Temple–Kato bounds from the top down for a quadratic-plus-quartic potential in four dimensions

(a) A particle in four dimensions has H = −∇² + V with V = r⁴ + 2r² (ħ²/2m = 1). E₀ < E₁ < … are its levels among radial states. Starting from a crude lower bound on E₂, enclose E₁ and then E₀.
(b) E₀ < E₁ < … are its levels with angular momentum ℓ = 1. The rest is as in (a).

Bounds are rounded outwards (lower ones down, upper ones up), and energy variances are rounded up. Gaps and percentages come from the rounded numbers as printed.

(a) Here ∇²ψ = ψ″ + 3ψ′/r, with weight r³.

The harmonic potential V₀ = 25r²/4 has levels eₙ = (5/2)(4n + 4). Since
  V − V₀ + 289/64 = r⁴ − 17r²/4 + 289/64 = (r² − 17/8)² ≥ 0
min–max gives E₂ ≥ 30 − 289/64 = 1631/64 > 25.

Write η for a state's mean energy and σ² for its variance. For χ = (r² − 4/5)φ with φ = e^(−5r²/4), (H − 17)χ = (r⁶ − 101r⁴/20 + 32r²/5 − 12/5)φ. Averaging over the normalized φ², ⟨rⁿ⁺²⟩/⟨rⁿ⟩ = (n + 4)/5, so ⟨r²⟩ = 4/5, ⟨r⁴⟩ = 24/25, ⟨r⁶⟩ = 192/125, ⟨r⁸⟩ = 384/125, ⟨r¹⁰⟩ = 4608/625 and ⟨r¹²⟩ = 64512/3125. Then
  ‖χ‖² = ⟨r⁴ − 8r²/5 + 16/25⟩ = 24/25 − 32/25 + 16/25 = 8/25
  (χ, (H − 17)χ) = ⟨r⁸ − 117r⁶/20 + 261r⁴/25 − 188r²/25 + 48/25⟩ = 384/125 − 5616/625 + 6264/625 − 752/125 + 48/25 = 8/625
  ‖(H − 17)χ‖² = ⟨r¹² − 101r¹⁰/10 + 15321r⁸/400 − 1736r⁶/25 + 326r⁴/5 − 768r²/25 + 144/25⟩ = 64512/3125 − 232704/3125 + 367704/3125 − 333312/3125 + 7824/125 − 3072/125 + 144/25 = 24/25
so η₁ = 17 + (8/625)/(8/25) = 426/25 and σ₁² = (24/25)/(8/25) − (1/25)² = 1874/625. As (H − E₁)(H − 25) ≥ 0, E₁ ≥ 426/25 − (1874/625)/(25 − 426/25) = 3316/199 > 16.663.

Now E₁ ≥ 33/2 serves in Temple's inequality for the lowest level. For ψ = φ = e^(−7r²/6), (H − 28/3)ψ = (r⁴ − 31r²/9)φ. Averaging over the normalized φ², ⟨rⁿ⁺²⟩/⟨rⁿ⟩ = 3(n + 4)/14, so ⟨r²⟩ = 6/7, ⟨r⁴⟩ = 54/49, ⟨r⁶⟩ = 648/343 and ⟨r⁸⟩ = 9720/2401. Then
  (ψ, (H − 28/3)ψ) = ⟨r⁴ − 31r²/9⟩ = 54/49 − 62/21 = −272/147
  ‖(H − 28/3)ψ‖² = ⟨r⁸ − 62r⁶/9 + 961r⁴/81⟩ = 9720/2401 − 4464/343 + 1922/147 = 29594/7203
so η = 28/3 − 272/147 = 1100/147 and σ² = 29594/7203 − (272/147)² = 302/441. Thus E₀ ≥ 1100/147 − (302/441)/(33/2 − 1100/147) > 7.407.

Since E₀ ≤ 1100/147, also (H − 1100/147)(H − E₁) ≥ 0, and χ gives Kato's E₁ ≤ 426/25 + (1874/625)/(426/25 − 1100/147) < 17.354.

So 7.407 ≤ E₀ ≤ 7.483, a gap of 1.0% of the zero-point energy. Numerically (uncertified) E₀ ≈ 7.4323. On the same scale the lower bound misses it by 0.34%, and the upper by 0.68%. The interval 16.663 ≤ E₁ ≤ 17.354, around the numerical 17.0639, is 7.2% of the numerical spacing. Note that η₁ ≈ 17.0400 lies below E₁, so it is no upper bound.

(b) Writing ψ = rYf(r), with Y a spherical harmonic, makes f a radial function in 6 dimensions, with ∇²f = f″ + 5f′/r and weight r⁵.

The harmonic potential V₀ = 25r²/4 has levels eₙ = (5/2)(4n + 6). Since
  V − V₀ + 37/8 = r⁴ − 17r²/4 + 37/8 = (r² − 17/8)² + 7/64 ≥ 0
min–max gives E₂ ≥ 35 − 37/8 = 243/8.

For χ = (r² − 4/3)φ with φ = e^(−5r²/4), (H − 22)χ = (r⁶ − 67r⁴/12 + 26r²/3 − 8/3)φ. Averaging over the normalized φ², ⟨rⁿ⁺²⟩/⟨rⁿ⟩ = (n + 6)/5, so ⟨r²⟩ = 6/5, ⟨r⁴⟩ = 48/25, ⟨r⁶⟩ = 96/25, ⟨r⁸⟩ = 1152/125, ⟨r¹⁰⟩ = 16128/625 and ⟨r¹²⟩ = 258048/3125. Then
  ‖χ‖² = ⟨r⁴ − 8r²/3 + 16/9⟩ = 48/25 − 16/5 + 16/9 = 112/225
  (χ, (H − 22)χ) = ⟨r⁸ − 83r⁶/12 + 145r⁴/9 − 128r²/9 + 32/9⟩ = 1152/125 − 664/25 + 464/15 − 256/15 + 32/9 = 88/1125
  ‖(H − 22)χ‖² = ⟨r¹² − 67r¹⁰/6 + 6985r⁸/144 − 919r⁶/9 + 944r⁴/9 − 416r²/9 + 64/9⟩ = 258048/3125 − 180096/625 + 11176/25 − 29408/75 + 15104/75 − 832/15 + 64/9 = 67112/28125
so η₁ = 22 + (88/1125)/(112/225) = 1551/70 and σ₁² = (67112/28125)/(112/225) − (11/70)² < 4.77. As (H − E₁)(H − 243/8) ≥ 0, E₁ ≥ 1551/70 − 4.77/(243/8 − 1551/70) > 21.5766.

Now E₁ ≥ 43/2 serves in Temple's inequality for the lowest level. For f = (1 + 3r²/4)φ with φ = e^(−3r²/2), (H − 12)f = (3r⁶/4 − 17r⁴/4 + 13r²/2 − 3)φ. Averaging over the normalized φ², ⟨rⁿ⁺²⟩/⟨rⁿ⟩ = (n + 6)/6, so ⟨r²⟩ = 1, ⟨r⁴⟩ = 4/3, ⟨r⁶⟩ = 20/9, ⟨r⁸⟩ = 40/9, ⟨r¹⁰⟩ = 280/27 and ⟨r¹²⟩ = 2240/81. Then
  ‖f‖² = ⟨9r⁴/16 + 3r²/2 + 1⟩ = 3/4 + 3/2 + 1 = 13/4
  (f, (H − 12)f) = ⟨9r⁸/16 − 39r⁶/16 + 5r⁴/8 + 17r²/4 − 3⟩ = 5/2 − 65/12 + 5/6 + 17/4 − 3 = −5/6
  ‖(H − 12)f‖² = ⟨9r¹²/16 − 51r¹⁰/8 + 445r⁸/16 − 239r⁶/4 + 271r⁴/4 − 39r² + 9⟩ = 140/9 − 595/9 + 2225/18 − 1195/9 + 271/3 − 39 + 9 = 11/18
so η = 12 + (−5/6)/(13/4) = 458/39 and σ² = (11/18)/(13/4) − (10/39)² = 62/507. Thus E₀ ≥ 458/39 − (62/507)/(43/2 − 458/39) = 26782/2283 > 11.7310.

Since E₀ ≤ 458/39, also (H − 458/39)(H − E₁) ≥ 0, and χ gives Kato's E₁ ≤ 1551/70 + 4.77/(1551/70 − 458/39) < 22.6152.

So 11.7310 ≤ E₀ ≤ 11.7436, a gap of 0.11% of the height above the bottom of the well. Numerically (uncertified) E₀ ≈ 11.73952. On the same scale the lower bound misses it by 0.073%, and the upper by 0.035%. The interval 21.5766 ≤ E₁ ≤ 22.6152, around the numerical 22.17824, is 9.9% of the numerical spacing. Note that η₁ ≈ 22.15714 lies below E₁, so it is no upper bound.